Density-matrix bounds for HSeBr as Br–Se–H bends, (10e, 7o)

The model geometry is Cs, with these bond lengths in Å: Se–Br 2.33; Se–H 1.47. Angle: H–Se–Br 94°. From there the angle Br–Se–H is set to θ = 75°, 90°, 105°, 120°, 135°, 150°, 165° and 180°. At each point H is the Coulomb Hamiltonian of 10 electrons in the 7 natural orbitals of a ¹A′ CASSCF/cc-pVDZ solution, with 30 inner orbitals (22 a′, 8 a″) kept full. This finite model is defined by its integrals in double precision, and its lower bounds say nothing about the continuum.

Orbitals at 90° (Cs labels; main atomic weights):
1 (a″): π(Se–Br); Br 4p 76%, Se 4p 23%
2 (a″): π*(Se–Br); Se 4p 77%, Br 4p 23%
3 (a′): on Se; Se 4s 85%
4 (a′): σ(Se–H); Se 4p 57%, H 1s 40%
5 (a′): σ(Se–Br); Br 4p 55%, Se 4p 41%
6 (a′): σ*(Se–Br); Se 4p 55%, Br 4p 37%
7 (a′): σ*(Se–H); H 1s 49%, Se 4p 39%

E(θ) is H's lowest singlet eigenvalue, in millihartree (mEh) from −4972.779 hartree. The correlation energy will mean its depth below the restricted Hartree–Fock solution of H that is reached from Φ, the closed-shell determinant of these orbitals with most weight in that state. How do the lower bounds hold up along this path, and do MP2 or coupled cluster fall below them?

Energy bounds are rounded outwards (lower ones down, upper ones up), and MP2, CCSD and CCSD(T) energies towards E. The bounds' gaps, and the percentages that follow, come from the printed numbers.

⟨H⟩ is linear in the one- and two-electron density matrices (the moments), so its minimum under conditions that every state obeys is a lower bound, here certified in interval arithmetic. The minimizing moments are called the optimum. With annihilators a, occupations n = a†a and their total N, ⟨B†B⟩ ≥ 0 for any linear combination B of monomials aa (D), a†a† (Q) or a†a (G). For aaa (T1) or a†aa (T2), the three-electron terms cancel in ⟨B†B + BB†⟩ ≥ 0. The moments are spin-invariant, and obey the sum rules ⟨X(N − 10)⟩ = ⟨XS_z⟩ = 0 for X = 1 or a†a.

Full CI gives the trial state Ψ (¹A′), which is numerically exact, so the gaps below are the lower bounds' own slack.
θ | natural occupations | weight of Φ | correlation energy | E ≤
75° | 2.00 2.00 2.00 1.97 1.95 0.05 0.03 | 0.96 | 39.8 | −27.509
90° | 2.00 2.00 2.00 1.97 1.95 0.05 0.03 | 0.96 | 38.0 | −37.957
105° | 2.00 2.00 2.00 1.97 1.95 0.05 0.03 | 0.96 | 37.9 | −35.450
120° | 2.00 2.00 2.00 1.97 1.95 0.06 0.03 | 0.96 | 39.3 | −22.327
135° | 2.00 2.00 2.00 1.97 1.94 0.07 0.03 | 0.95 | 42.3 | −0.164
150° | 2.00 2.00 1.99 1.96 1.91 0.10 0.03 | 0.93 | 46.9 | 29.616
165° | 2.00 2.00 1.99 1.96 1.85 0.17 0.03 | 0.90 | 54.5 | 65.097
180° | 2.00 2.00 1.99 1.96 1.23 0.78 0.04 | 0.59 | 81.2 | 98.446

Lower bounds, with each gap as a share of the correlation energy:
θ | DQ | DQG | DQG+T1 | DQG+T1+T2
75° | −62.1 (87%) | −29.476 (4.9%) | −28.592 (2.7%) | −27.523 (0.035%)
90° | −62.9 (66%) | −39.667 (4.5%) | −38.882 (2.4%) | −37.966 (0.024%)
105° | −56.1 (54%) | −37.023 (4.2%) | −36.375 (2.4%) | −35.460 (0.026%)
120° | −43.7 (54%) | −23.943 (4.1%) | −23.400 (2.7%) | −22.336 (0.023%)
135° | −24.6 (58%) | −1.937 (4.2%) | −1.356 (2.8%) | −0.175 (0.026%)
150° | 1.8 (59%) | 27.59 (4.3%) | 28.281 (2.8%) | 29.598 (0.038%)
165° | 30.2 (64%) | 62.75 (4.3%) | 63.525 (2.9%) | 65.060 (0.068%)
180° | 37.0 (76%) | 95.95 (3.1%) | 96.648 (2.2%) | 98.381 (0.080%)
mean seconds | 0.07 | 0.1 | 0.2 | 1.7

Next is the DQG optimum, uncertified. An eigenvalue is the least value of a condition's mean square over B with coefficients of norm 1 (– if above −10⁻⁵).
θ | DQG gap | largest difference from Ψ's occupations | T1 eigenvalue | T2 eigenvalue | gap closed by T1
75° | 1.967 | 0.0045 | −0.0021 | −0.0045 | 45%
90° | 1.710 | 0.0037 | −0.0021 | −0.0044 | 46%
105° | 1.573 | 0.0030 | −0.0017 | −0.0036 | 41%
120° | 1.616 | 0.0032 | −0.0016 | −0.0034 | 34%
135° | 1.773 | 0.0045 | −0.0019 | −0.0041 | 33%
150° | 2.026 | 0.0061 | −0.0022 | −0.0047 | 34%
165° | 2.347 | 0.0095 | −0.0025 | −0.0052 | 33%
180° | 2.496 | 0.015 | −0.0037 | −0.0061 | 28%

At 90°, Ψ has the leading weights |2222200⟩ 0.960, |2222020⟩ 0.021, |2220202⟩ 0.013 (digits are occupations of that point's natural orbitals, in order). The DQG optimum violates T2, for example on orbitals 4 [σ(Se–H)], 5 [σ(Se–Br)], 6 [σ*(Se–Br)] and 7 [σ*(Se–H)]. Take B₁ = a†₄↓a₇↑a₅↑ and B₂ = a†₄↓a₆↑a₄↑ (braces are anticommutators).
rounded mean of | Ψ | DQG
{B₁†, B₁} = (1−n₄↓)n₅↑n₇↑ + n₄↓(1−n₅↑)(1−n₇↑) = n₄↓ − n₄↓n₅↑ − n₄↓n₇↑ + n₅↑n₇↑ | 0.0347 | 0.0328
{B₂†, B₂} = n₄↑(1−n₄↓)n₆↑ + (1−n₄↑)n₄↓(1−n₆↑) | 0.0006 | 0.0002
{B₁†, B₂} = [(1−n₄↓) + n₄↓]a†₅↑a†₇↑a₆↑a₄↑ = a†₅↑a†₇↑a₆↑a₄↑ | −0.0035 | −0.0061
In the last column the cross term's size exceeds the Cauchy–Schwarz limit √(0.0328×0.0002) = 0.0026. For B = B₁ + 4B₂, ⟨B†B + BB†⟩ = 0.0328 + 16×0.0002 − 8×0.0061 = −0.0128, against 0.0163 in Ψ. Alone, this 2×2 block gives E ≥ −39.533, closing 7.8% of the gap.

That optimum also violates T1, for example on orbitals 4 [σ(Se–H)], 5 [σ(Se–Br)], 6 [σ*(Se–Br)] and 7 [σ*(Se–H)]. Take B₁ = a₆↑a₄↓a₄↑ and B₂ = a₇↑a₅↑a₄↓.
rounded mean of | Ψ | DQG
{B₁†, B₁} = n₄↑n₄↓n₆↑ + (1−n₄↑)(1−n₄↓)(1−n₆↑) = 1 − n₄↑ − n₄↓ − n₆↑ + n₄↑n₄↓ + n₄↑n₆↑ + n₄↓n₆↑ | 0.0369 | 0.0344
{B₂†, B₂} = n₄↓n₅↑n₇↑ + (1−n₄↓)(1−n₅↑)(1−n₇↑) | 0.0012 | 0.0007
{B₁†, B₂} = −[n₄↓ + (1−n₄↓)]a†₄↑a†₆↑a₇↑a₅↑ = −a†₄↑a†₆↑a₇↑a₅↑ | 0.0035 | 0.0061
In the last column the cross term's size exceeds the Cauchy–Schwarz limit √(0.0344×0.0007) = 0.0049. For B = B₁ − 5B₂, ⟨B†B + BB†⟩ = 0.0344 + 25×0.0007 − 10×0.0061 = −0.0091, against 0.0319 in Ψ. Alone, this 2×2 block gives E ≥ −39.640, closing 1.6% of the gap.

At 180°, where the DQG gap is largest in mEh, Ψ has the leading weights |2222200⟩ 0.594, |2222020⟩ 0.366, |2221111⟩ 0.024. The DQG optimum violates T1, for example on orbitals 3 [π*(Se–Br)], 4 [σ(Se–Br, Se–H)] and 7 [σ*(Se–Br, Se–H)]. Take B₁ = a₇↑a₃↓a₃↑ and B₂ = a₇↑a₄↓a₄↑.
rounded mean of | Ψ | DQG
{B₁†, B₁} = n₃↑n₃↓n₇↑ + (1−n₃↑)(1−n₃↓)(1−n₇↑) = 1 − n₃↑ − n₃↓ − n₇↑ + n₃↑n₃↓ + n₃↑n₇↑ + n₃↓n₇↑ | 0.02371 | 0.02735
{B₂†, B₂} = n₄↑n₄↓n₇↑ + (1−n₄↑)(1−n₄↓)(1−n₇↑) | 0.00185 | 0.00042
{B₁†, B₂} = [n₇↑ + (1−n₇↑)]a†₃↑a†₃↓a₄↓a₄↑ = a†₃↑a†₃↓a₄↓a₄↑ | 0.00233 | 0.00480
In the last column the cross term's size exceeds the Cauchy–Schwarz limit √(0.02735×0.00042) = 0.00339. For B = B₁ − 4B₂, ⟨B†B + BB†⟩ = 0.02735 + 16×0.00042 − 8×0.00480 = −0.00433, against 0.03467 in Ψ. Alone, this 2×2 block gains next to nothing.

That optimum also violates T2, for example on orbitals 2 [mixed], 4 [σ(Se–Br, Se–H)], 5 [mixed] and 7 [σ*(Se–Br, Se–H)]. Take B₁ = a†₂↓a₇↑a₅↑ and B₂ = a†₅↓a₇↑a₄↑.
rounded mean of | Ψ | DQG
{B₁†, B₁} = (1−n₂↓)n₅↑n₇↑ + n₂↓(1−n₅↑)(1−n₇↑) = n₂↓ − n₂↓n₅↑ − n₂↓n₇↑ + n₅↑n₇↑ | 0.3691 | 0.3665
{B₂†, B₂} = n₄↑(1−n₅↓)n₇↑ + (1−n₄↑)n₅↓(1−n₇↑) | 0.0022 | −0.0001
{B₁†, B₂} = [n₇↑ + (1−n₇↑)]a†₅↑a†₅↓a₄↑a₂↓ = a†₅↑a†₅↓a₄↑a₂↓ | −0.0150 | −0.0163
The last column's −0.0001 for B₂ is already impossible, and the cross term makes it worse. For B = B₁ + 14B₂, ⟨B†B + BB†⟩ = 0.3665 − 196×0.0001 − 28×0.0163 = −0.1095, against 0.3803 in Ψ. Alone, this 2×2 block gains next to nothing.

MP2, CCSD (iterated from the CISD amplitudes) and CCSD(T) are floating-point values for the same H, on the restricted Hartree–Fock solution that Φ relaxes to. A value below a lower bound is marked with the first rung that shows it. A ? means that the printed bounds do not decide. Unmarked values lie above E.
θ | HOMO–LUMO gap (hartree) | MP2 | CCSD | CCSD(T)
75° | 0.44 | −14.1 | −27.408 | −27.477
90° | 0.45 | −24.8 | −37.891 | −37.938
105° | 0.45 | −22.1 | −35.375 | −35.430
120° | 0.43 | −8.2 | −22.209 | −22.297
135° | 0.39 | 15.5 | 0.019 | −0.120
150° | 0.35 | 48.0 | 29.87 | 29.678
165° | 0.31 | 88.6 | 65.46 | 65.169
180° | 0.23 | 147.4 | 98.435 ? | 97.09 < DQG+T1+T2
CCSD(T) is below this H's exact energy at 180°, by at least 98.381 − 97.09 = 1.291 mEh (1.6% of the correlation energy).

One point's lower bound and another's upper bound enclose E(180°) − E(90°), which the trial energies put at 136.403.
conditions | at least | at most | width over that
DQG | 95.95 − (−37.957) = 133.907 | 98.446 − (−39.667) = 138.113 | 3.1%
DQG+T1 | 96.648 − (−37.957) = 134.605 | 98.446 − (−38.882) = 137.328 | 2.0%
DQG+T1+T2 | 98.381 − (−37.957) = 136.338 | 98.446 − (−37.966) = 136.412 | 0.054%
DQG proves that 90° is the lowest of these points in this orbital space, whereas DQ cannot rule out 75°, 105° or 120°.